Seven quantum particles joined as a network of 12 bonds: bounds from springs

Seven distinguishable particles of mass 1 move in the three-dimensional continuum at zero total momentum. They are bonded along 16, 17, 24, 25, 27, 34, 35, 37, 46, 56, 57, 67, and H = Σpᵢ²/2mᵢ + Σ_bonds v(r), with ħ = 1. Bound the ground-state energy E for v = −1/r and v = r⁶.

Bounds are rounded outwards (lower ones down, upper ones up), and the constants in their formulas in the safe direction. Percentages come from the printed numbers.

If the kinetic energy is at least Σap², with each p conjugate to its bond, then E is at least the sum of the lowest levels e(a) of ap² + v. The naive split divides each particle's 1/2m equally among its bonds. Any springs kr²/2 on the bonds give a split that wastes nothing: if their ground state has ⟨r²⟩ = (3/2)D on a bond, then a = kD²/2 and p = Σₗ⟨rₗ·r⟩pₗ/⟨r²⟩ (optimized Hall–Post). In the tables D, a and e are rounded down in turn, and sums count each bond of a row. For k = 1 the normal modes' z = ω² solve (z − 3)(z − 4)(z⁴ − 17z³ + 101z² − 243z + 196) = 0, and are 1.69, 3, 3.16, 4, 5.66, 6.49, so Σω = ΣD ≈ 11.74.
bonds | naive a | D | a
16 | 1/4 + 1/8 = 3/8 | 1.06531 | 0.56744
17 | 1/4 + 1/10 = 7/20 | 1.04781 | 0.54895
24, 34 | 1/6 + 1/6 = 1/3 | 1.03875 | 0.53950
25, 35 | 1/6 + 1/8 = 7/24 | 0.97613 | 0.47641
27, 37 | 1/6 + 1/10 = 4/15 | 0.95309 | 0.45419
46 | 1/6 + 1/8 = 7/24 | 1.00750 | 0.50752
56 | 1/8 + 1/8 = 1/4 | 0.93512 | 0.43722
57 | 1/8 + 1/10 = 9/40 | 0.86762 | 0.37638
67 | 1/8 + 1/10 = 9/40 | 0.87665 | 0.38425

For v = −1/r, scaling gives e(a) = −0.25/a. The best springs obey k ∝ 1/D^(3/2), solved by iteration (0.05 s) and rounded.
bond | naive e | e at k = 1 | tuned k | D | a | e
16 | −0.6667 | −0.4406 | 0.56 | 1.3607 | 0.5184 | −0.4823
17 | −0.7143 | −0.4555 | 0.59 | 1.3222 | 0.5157 | −0.4848
24 (×2) | −0.7500 | −0.4634 | 0.62 | 1.2726 | 0.5020 | −0.4981
25 (×2) | −0.8572 | −0.5248 | 0.77 | 1.1061 | 0.4710 | −0.5308
27 (×2) | −0.9375 | −0.5505 | 0.8 | 1.0779 | 0.4647 | −0.5380
46 | −0.8572 | −0.4926 | 0.67 | 1.2127 | 0.4926 | −0.5076
56 | −1.0000 | −0.5718 | 0.85 | 1.0322 | 0.4528 | −0.5522
57 | −1.1112 | −0.6643 | 1 | 0.9276 | 0.4302 | −0.5812
67 | −1.1112 | −0.6507 | 0.93 | 0.9733 | 0.4405 | −0.5676
Summing over bonds gives E ≥ −10.5500 (naive), −6.3529 (k = 1) and −6.3095 (tuned k). Parabolas α + 0.138 kr²/2 that touch v lie above it, so envelope theory gives Σα + (3/2)Σω ≤ −8.4154 + 15.1071 × √0.138, and E ≤ −2.8033. A Gaussian with variances sD has ⟨H⟩ ≤ 3.7768/s − 8.9936/√s, so E ≤ −5.3540 at s = 0.705. Write it as exp(−ρ²/4s). Any function of this hyperradius ρ sees at most −0.83929∇² − 36.540/ρ in 18 dimensions, the operator that reproduces those terms, so E ≤ −5.5046.
Thus −6.3095 ≤ E ≤ −5.5046. Relative to the best upper bound, the three splits fall short by 92%, 15% and 15%, and the envelope misses by 49%. Tuning the springs closes 5% of the gap left at k = 1.

For v = r⁶, scaling gives e(a) ≥ 4.33859 a^(3/4). The best springs obey k ∝ D², solved by iteration (0.06 s) and rounded.
bond | naive e | e at k = 1 | tuned k | D | a | e
16 | 2.079 | 2.8365 | 1 | 1.08678 | 0.59054 | 2.9227
17 | 1.974 | 2.7669 | 0.98 | 1.07597 | 0.56727 | 2.8359
24 (×2) | 1.903 | 2.7311 | 0.97 | 1.06923 | 0.55447 | 2.7877
25 (×2) | 1.721 | 2.4879 | 0.91 | 1.03273 | 0.48527 | 2.5225
27 (×2) | 1.609 | 2.4003 | 0.87 | 1.01687 | 0.44980 | 2.3829
46 | 1.721 | 2.6087 | 0.93 | 1.05042 | 0.51307 | 2.6301
56 | 1.533 | 2.3327 | 0.86 | 1.00663 | 0.43572 | 2.3267
57 | 1.417 | 2.0848 | 0.76 | 0.95112 | 0.34375 | 1.9477
67 | 1.417 | 2.1174 | 0.76 | 0.95177 | 0.34422 | 1.9497
Summing over bonds gives E ≥ 20.607 (naive), 29.9856 (k = 1) and 29.9990 (tuned k). Parabolas α + 3.99 kr²/2 that touch v lie below it, so envelope theory gives Σα + (3/2)Σω ≥ −11.128 + 16.729 × √3.99, and E ≥ 22.288. A Gaussian with variances sD has ⟨H⟩ ≤ 4.1825/s + 1384.1 s³, so E ≤ 31.304 at s = 0.178. Functions of its hyperradius see at most −0.92945∇² + 0.17477 ρ⁶ in 18 dimensions, so E ≤ 30.925.
Thus 29.9990 ≤ E ≤ 30.925. Relative to the best upper bound, the three splits fall short by 33%, 3.0% and 3.0%, and the envelope misses by 28%. Tuning the springs closes 1% of the gap left at k = 1.